The first gap of a non-separable three-dimensional optical lattice, without searching the zone

An atom in the infinite continuum has H = −(∂x² + 0.75∂y² + 1.5∂z²) + V, of period 2π in each coordinate, with

V = −1.5 C₁ − 2.5 C₂ − 2.5 C₃ − 3 C₄ − 1.5 C₅ − 2 C₆ + 1.5 C₇
C₁ = cos x
C₂ = cos y
C₃ = cos z
C₄ = cos x cos y
C₅ = cos 2y
C₆ = cos x cos 2y
C₇ = cos x cos y cos 2z

All quantities are dimensionless, and Eₙ(k) is the nth Bloch level. Bound Δ = min E₂(k) − max E₁(k).

Bounds are rounded outwards (lower ones down, upper ones up). Percentages and bounds on Δ come from the printed numbers.

First compare with separable potentials. For factors in [−1, 1], a product falls short of 1 by at most the sum of their shortfalls, and is at most the mean of their squares. Both bounds are exact at the origin:

−1 + cos x + cos y ≤ C₄ ≤ 1/2 + (1/4) cos 2x + (1/4) cos 2y
−1 + cos x + cos 2y ≤ C₆ ≤ 1/2 + (1/4) cos 2x + (1/4) cos 4y
−2 + cos x + cos y + cos 2z ≤ C₇ ≤ 1/2 + (1/6) cos 2x + (1/6) cos 2y + (1/6) cos 4z
V ≥ V₋ = −5.5 − 1.25 cos 2x − cos y − 2.25 cos 2y − 0.5 cos 4y − 2.5 cos z + 1.5 cos 2z
V ≤ V₊ = 5.75 − 6.5 cos x + 0.25 cos 2x − 5.5 cos y − 3.25 cos 2y − 2.5 cos z + 0.25 cos 4z

Their bands are sums of one-dimensional bands, whose edges are periodic or antiperiodic levels. Leaving out the constants:

axis | V₋: band 1 starts above | V₋: band 2 starts above | V₊: band 1 ends below
x | −0.188 | 0.010 | −4.626
y | −1.602 | 0.147 | −6.268
z | −1.000 | 0.307 | −1.224

So E₁ ≤ 5.75 − 4.626 − 6.268 − 1.224 = −6.368 and, exciting along x, E₂ ≥ −5.5 + 0.01 − 1.602 − 1 = −8.092. These bounds overlap, so they don't decide whether there is a gap.

Next put walls at x, y, z = ±π. Every Bloch state is allowed by free (Neumann) walls, and every state within hard (Dirichlet) walls obeys any Bloch condition. So at all k, E₂ is at least the second free level N₂, and E₁ at most the first hard level D₁. The box's states separate by parity. Term by term V ≥ −(1.5×1 + 2.5×1 + 2.5×1 + 3×1 + 1.5×1 + 2×1 + 1.5×1) = −14.5, and subdividing the cell proves V ≥ v = −12.6.

The factor cosⁿ(x/2) vanishes on the walls, and has ⟨−∂x²⟩ = n²/(8n − 4) and ⟨cos hx⟩ = n!²/[(n − h)!(n + h)!]. The product with n = 5, 8 and 2 has kinetic energy 25/36 + 4/5 + 1/2, and ⟨C₁⟩ = 5/6, ⟨C₂⟩ = 8/9, ⟨C₃⟩ = 2/3, ⟨C₄⟩ = 20/27, ⟨C₅⟩ = 28/45, ⟨C₆⟩ = 14/27 and ⟨C₇⟩ = 10/81. So D₁ ≤ −7.151.

N₂ is the least of the second all-even free level and the other parities' lowest ones.

In large bases of sines and cosines, Ritz's method and a Schur complement, with V ≥ −12.6 on the omitted functions, give:

walls | first function | its energy | lowest level | second level
free | 1 | 0 | [−7.350, −7.349] | [−3.877, −3.876]
free | sin(z/2) | 1.625 | [−5.87646, −5.87641] | –
free | sin(y/2) | 1.4375 | [−2.906, −2.905] | –
free | sin(x/2) | 1 | [−4.330, −4.329] | –
free | sin(y/2) sin(z/2) | 3.0625 | [−1.285, −1.284] | –
free | sin(x/2) sin(z/2) | 2.625 | [−2.618, −2.617] | –
free | sin(x/2) sin(y/2) | 1.6875 | [−0.578, −0.577] | –
free | sin(x/2) sin(y/2) sin(z/2) | 3.3125 | [1.332, 1.333] | –
hard | cos(x/2) cos(y/2) cos(z/2) | −3.1875 | [−7.32419, −7.32416] | –

So N₂ ≥ −5.87646, from the sin(z/2) level, D₁ ≤ −7.32416, and Δ ≥ 1.44770. Conversely, E₂ ≤ −5.87641 at k = (0, 0, 1/2) and E₁ ≥ −7.32419 at (1/2, 0, 1/2), so Δ ≤ 1.44778. Reflected in the walls, a box's states are Bloch states, and here the walls lose nothing within the precision. Smaller bases, with at least one function for each level, fall short of that upper bound on Δ as follows.

kinetic energy up to | free functions | N₂ ≥ | D₁ ≤ | Δ ≥ | relative shortfall | time
1 | 11 | −11.84 | −3.18 | −8.66 | 698% | 79 ms
2.5 | 31 | −10.58 | −5.12 | −5.46 | 477% | 0.2 s
5 | 70 | −9.56 | −6.24 | −3.32 | 329% | 87 ms
10 | 176 | −6.59 | −7.19 | 0.60 | 59% | 0.1 s
20 | 451 | −5.886 | −7.317 | 1.431 | 1.2% | 0.2 s
40 | 1194 | −5.87646 | −7.32416 | 1.44770 | 0.0055% | 0.6 s

Moving one pair of walls to 0 and 2π gives N₂ ≥ −7.35 and D₁ ≤ −4.309 for x; N₂ ≥ −7.35 and D₁ ≤ −2.881 for y; N₂ ≥ −7.325 and D₁ ≤ −5.876 for z. Each of these fails to separate the bands.